The hyperfine ground state of a trapped electron with 138 nuclei

A spin 1/2, S₁, has H = Σ A S₁·I (model values, MHz) with 6 × ¹⁹F (I = 1/2, A = 50), 6 × ²³Na (I = 3/2, A = 30), 6 × ²³Na (I = 3/2, A = 12), 24 × ³⁹K (I = 3/2, A = 10), 24 × ²³Na (I = 3/2, A = 8), 24 × ³⁹K (I = 3/2, A = 6), 24 × ¹⁹F (I = 1/2, A = 4) and 24 × ³⁵Cl (I = 3/2, A = 3). Bound the lowest energy E₀.

Bounds are rounded outwards (lower ones down, upper ones up), term by term in the sums for δ and for the coupled state. Errors come from the printed bounds.

E₀ is at least the sum of the minima of H's parts, and for spins a ≤ b a dot product lies between −a(b+1) and ab. Nucleus by nucleus, E₀ ≥ −6×50×(1/2)×(1/2 + 1) − 6×30×(1/2)×(3/2 + 1) − 6×12×(1/2)×(3/2 + 1) − 24×10×(1/2)×(3/2 + 1) − 24×8×(1/2)×(3/2 + 1) − 24×6×(1/2)×(3/2 + 1) − 24×4×(1/2)×(1/2 + 1) − 24×3×(1/2)×(3/2 + 1) = −1422.

Call the groups' total spins S₂ to S₉. A star of bonds has no sign problem, so by Perron–Frobenius the ground state has each at its largest size, K = 6×1/2 = 3 for S₂, 6×3/2 = 9 for S₃, 6×3/2 = 9 for S₄, 24×3/2 = 36 for S₅, 24×3/2 = 36 for S₆, 24×3/2 = 36 for S₇, 24×1/2 = 12 for S₈ and 24×3/2 = 36 for S₉. Lieb–Mattis gives its total spin, S = |3 + 9 + 9 + 36 + 36 + 36 + 12 + 36 − 1/2| = 353/2. The collinear state gives E₀ ≤ −(1/2)×(50×3 + 30×9 + 12×9 + 10×36 + 8×36 + 6×36 + 4×12 + 3×36) = −774, and group by group E₀ ≥ −50×(1/2)×(3 + 1) − 30×(1/2)×(9 + 1) − 12×(1/2)×(9 + 1) − 10×(1/2)×(36 + 1) − 8×(1/2)×(36 + 1) − 6×(1/2)×(36 + 1) − 4×(1/2)×(12 + 1) − 3×(1/2)×(36 + 1) = −835.5.

Slice the couplings into nested layers, each with one coupling to a sum of spins S(…):
  20 S₁·S₂ ≥ −20×(1/2)×(3 + 1) = −40
  18 S₁·S(2,3) ≥ −18×(1/2)×(12 + 1) = −117
  2 S₁·S(2,3,4) ≥ −2×(1/2)×(21 + 1) = −22
  2 S₁·S(2,3,4,5) ≥ −2×(1/2)×(57 + 1) = −58
  2 S₁·S(2…6) ≥ −2×(1/2)×(93 + 1) = −94
  2 S₁·S(2…7) ≥ −2×(1/2)×(129 + 1) = −130
  S₁·S(2…8) ≥ −1×(1/2)×(141 + 1) = −71
  3 S₁·S(2…9) ≥ −3×(1/2)×(177 + 1) = −267
So E₀ ≥ −799.

For spin 1/2 and A > 0 the ground state has every group up and the central spin down, mixed with single flip-flops. Its energy is −ΣAK/2 − δ, where the secular equation reads δ = Σ A²K/(2ΣAK + 2δ − A). Here 2ΣAK = 3096 and A²K = 50²×3 = 7500, 30²×9 = 8100, 12²×9 = 1296, 10²×36 = 3600, 8²×36 = 2304, 6²×36 = 1296, 4²×12 = 192, 3²×36 = 324. The right side falls with δ, so upper and lower bounds alternate, starting from half the largest A:
  δ ≤ 25 gives δ ≥ 7500/3096 + 8100/3116 + 1296/3134 + 3600/3136 + 2304/3138 + 1296/3140 + 192/3142 + 324/3143 ≥ 2.422 + 2.599 + 0.413 + 1.147 + 0.734 + 0.412 + 0.061 + 0.103 = 7.891
  δ ≥ 7.891 gives δ ≤ 7500/3061.782 + 8100/3081.782 + 1296/3099.782 + 3600/3101.782 + 2304/3103.782 + 1296/3105.782 + 192/3107.782 + 324/3108.782 ≤ 2.45 + 2.629 + 0.419 + 1.161 + 0.743 + 0.418 + 0.062 + 0.105 = 7.987
  δ ≤ 7.987 gives δ ≥ 7500/3061.974 + 8100/3081.974 + 1296/3099.974 + 3600/3101.974 + 2304/3103.974 + 1296/3105.974 + 192/3107.974 + 324/3108.974 ≥ 2.4494 + 2.6281 + 0.418 + 1.1605 + 0.7422 + 0.4172 + 0.0617 + 0.1042 = 7.9813
  δ ≥ 7.9813 gives δ ≤ 7500/3061.9626 + 8100/3081.9626 + 1296/3099.9626 + 3600/3101.9626 + 2304/3103.9626 + 1296/3105.9626 + 192/3107.9626 + 324/3108.9626 ≤ 2.4495 + 2.6282 + 0.4181 + 1.1606 + 0.7423 + 0.4173 + 0.0618 + 0.1043 = 7.9821
So E₀ ≥ −(3096/4 + 7.9821) = −781.9821, and E₀ ≤ −781.9813.

From above, couple spins of sizes a and b to c (a ⊗ b → c), step by step. In a coupled state Sᵢ acts as gᵢS(X) (projection theorem), with g = 1 at first. Joining X to Y adds the energy G times the product S(X)·S(Y), where G = Σ A gᵢgⱼ over the bonds between them:
  Align S(2…7) to 129: g = 1/43 for spin 3, 3/43 for spin 9 and 12/43 for spin 36.
  Align S(8,9) to 48: g = 1/4 for spin 12 and 3/4 for spin 36.
  S₁ with S(2…7), 1/2 ⊗ 129 → 257/2: product (16640.75 − 0.75 − 16770)/2 = −65, G = 50×(1/43) + 30×(3/43) + 12×(3/43) + 10×(12/43) + 8×(12/43) + 6×(12/43) = 464/43, energy −30160/43; g scales by (0.75 − 65)/16640.75 = −1/259 and 260/259.
  S(1…7) with S(8,9), 257/2 ⊗ 48 → 353/2: product (31328.75 − 16640.75 − 2352)/2 = 6168, G = 4×(−1/259)×(1/4) + 3×(−1/259)×(3/4) = −13/1036, energy < −77.397.
So E₀ ≤ −30160/43 − 77.397 < −778.79, with S = 353/2.

Diagonalizing 9 states certifies −781.9818 ≤ E₀ ≤ −781.9817 MHz. Measured from the upper end, and relative to the 7.9817 that it gains below the collinear state, the errors are 8019% for nuclei, 671% for groups, 213% for layers, <0.01% for δ's lower bound on E₀ and 40% for the coupled state. At total Sᶻ = 353/2, ⟨Sᶻ⟩ ≈ −0.495 for S₁, 2.998 for S₂, 8.998 for S₃, 9.000 for S₄, 35.999 for S₅, 36.000 for S₆, 36.000 for S₇, 12.000 for S₈ and 36.000 for S₉.